Ground-state bootstrap of an anharmonic well in a magnetic field

A spinless particle of unit mass and charge moves in ℝ², with ħ = 1, in a uniform field B = 2 across the plane. H = ½(p − A)² + V, with A = ½B(−y, x) and
  V = −0.5(x² + y²) + (x² + y²)² + 2(x + y) − 2x.
Bound the ground energy E₀ on both sides.

Bounds, including those on V and trial energies, are rounded outwards (lower ones down, upper ones up). Widths, growth factors and percentages come from the printed numbers.

Expanded,
  H = 0.5p_x² + 0.5p_y² − xp_y + yp_x + x⁴ + 2x²y² + y⁴ + 2y.
Means are averaged over the symmetry x → −x with complex conjugation. The equations of motion are
  i[H, x] = p_x + y
  i[H, y] = p_y − x
  i[H, p_x] = p_y − 4x³ − 4xy²
  i[H, p_y] = −p_x − 4x²y − 4y³ − 2
and stationarity gives
  O = x: ⟨p_x⟩ + ⟨y⟩ = 0
  O = p_y: −⟨p_x⟩ − 4⟨x²y⟩ − 4⟨y³⟩ − 2 = 0
  O = xy: ⟨xp_y⟩ + ⟨yp_x⟩ − ⟨x²⟩ + ⟨y²⟩ = 0
  O = xp_x: ⟨p_x²⟩ + ⟨xp_y⟩ + ⟨yp_x⟩ − 4⟨x⁴⟩ − 4⟨x²y²⟩ = 0
  O = yp_y: ⟨p_y²⟩ − ⟨xp_y⟩ − ⟨yp_x⟩ − 4⟨x²y²⟩ − 4⟨y⁴⟩ − 2⟨y⟩ = 0
No operator lowers the ground energy, so ⟨O†[H, O]⟩ ≥ 0:
  O = x − iy: −⟨xp_y⟩ + ⟨yp_x⟩ + ⟨x²⟩ + ⟨y²⟩ + 1 ≥ 0
  O = p_x + ip_y: −⟨p_x²⟩ − ⟨p_y²⟩ + 4⟨x³p_y⟩ − 4⟨x²yp_x⟩ + 4⟨xy²p_y⟩ − 4⟨y³p_x⟩ − 2⟨p_x⟩ + 8⟨x²⟩ + 8⟨y²⟩ ≥ 0
  O = p_x − ip_y: ⟨p_x²⟩ + ⟨p_y²⟩ − 4⟨x³p_y⟩ + 4⟨x²yp_x⟩ − 4⟨xy²p_y⟩ + 4⟨y³p_x⟩ + 2⟨p_x⟩ + 8⟨x²⟩ + 8⟨y²⟩ ≥ 0
  O = p_x − ix: −⟨p_x²⟩ + ⟨xp_y⟩ − ⟨yp_x⟩ − 4⟨x⁴⟩ − 4⟨x²y²⟩ + 6⟨x²⟩ + 2⟨y²⟩ + 0.5 ≥ 0
  O = p_y − iy: −⟨p_y²⟩ + ⟨xp_y⟩ − ⟨yp_x⟩ − 4⟨x²y²⟩ − 4⟨y⁴⟩ + 2⟨x²⟩ + 6⟨y²⟩ − 2⟨y⟩ + 0.5 ≥ 0
Products of x and p are Weyl-ordered.

The lowest Landau level and V ≥ −1.549, which a sum of squares proves, give E₀ ≥ −0.549. With mixed moments, H equals 0.65 + v†Gv, where the positive pivots of G's Gaussian elimination show that it is a sum of squares:
  v = (ip_y, p_x, x² + y², y, ix, 1), G = [0.5, 0.246, −0.438, 0.692, −0.5, 0.578; 0.246, 0.5, 0, 0.5, −0.881, 0; −0.438, 0, 1, 0, 0.078, −0.785; 0.692, 0.5, 0, 1.57, −0.96, 0.562; −0.5, −0.881, 0.078, −0.96, 1.57, −0.103; 0.578, 0, −0.785, 0.562, −0.103, 0.923], pivots ≈ 0.50, 0.38, 0.49, 0.0070, 0.0055, 0.012
So E₀ ≥ 0.65.

By themselves, squares O†O with O above weight 2 add nothing, since their leading terms can't cancel. They count in the rows that impose both ⟨O†O⟩ ≥ 0 and ⟨O†[H, O]⟩ ≥ 0. The weights are 1 for x and y and 2 for each momentum. The table has the least and greatest ⟨H⟩ that the constraints allow, for all O up to a weight, from exactly checked semidefinite duals. The width between them is relative to E₀ − min V ≈ 2.38.

constraints | free moments | lower | upper | width | seconds
squares only | 16 | 0.66 | none | — | 0.01
both, weight 2 | 12 | 0.66 | 1.34 | 0.29 | 0.03
both, weight 3 | 26 | 0.8302 | 0.844 | 0.0058 | 0.07
both, weight 4 | 42 | 0.8326481 | 0.832683 | 1.5×10⁻⁵ | 0.3
both, weight 5 | 69 | 0.83265021 | 0.83265022 | 4.2×10⁻⁹ | 1

A trial state with 46 oscillator states a mode gives E₀ ≤ 0.83265022. With constraints left out at weight 3, each bound's distance from the opposite end of the best interval, [0.83265021, 0.83265022], grows by the factor in brackets:

restriction | lower | upper
momenta appear in no product | 0.810 (×9.2) | 1.29 (×40)
no O above weight 2 mixes variables | 0.816 (×6.8) | 0.894 (×5.4)
⟨O†[H, O]⟩ ≥ 0 only to weight 2, stationarity kept | 0.66 (×70) | 1.34 (×45)
⟨O†O⟩ only to weight 2 | 0.801 (×13) | 1.05 (×19)

With ⟨H⟩ at most the trial state's energy, the constraints bound other means, beside uncertified values.

mean of | certified at weight 3 | an optimum with squares only
L = xp_y − yp_x | [0.3388, 0.3467] | 0.29
x² + y² | [0.7723, 0.7782] | 0.78
y | [−0.5825, −0.5773] | −0.53
x² − y² | [−0.2987, −0.2912] | −0.19
(x² + y²)² | [0.9678, 0.9754] | 0.84

The trial states (x + iy)ᵐ exp(−(x² + y²)/4v) have energies
  m = 0: 0.25/v + 8v² ≤ 1.500 at v = 0.25
  m = 1: 0.5/v − 1 + 24v² ≤ 2.435 at v = 0.22
At B = 0, weight 3 and a trial state put the ground energy in [0.6004, 0.6059], so the diamagnetic shift is in [0.22675, 0.23226]. Keeping the zero-field state adds B²⟨x² + y²⟩/8 ≈ 0.394, which is 70% above the shift's upper bound. In other fields, at weight 3:

B | E₀ | ⟨xp_y − yp_x⟩
1 | [0.660, 0.681] | [0.156, 0.167]
3 | [1.0867, 1.0940] | [0.5611, 0.5701]
4 | [1.4062, 1.4103] | [0.8261, 0.8322]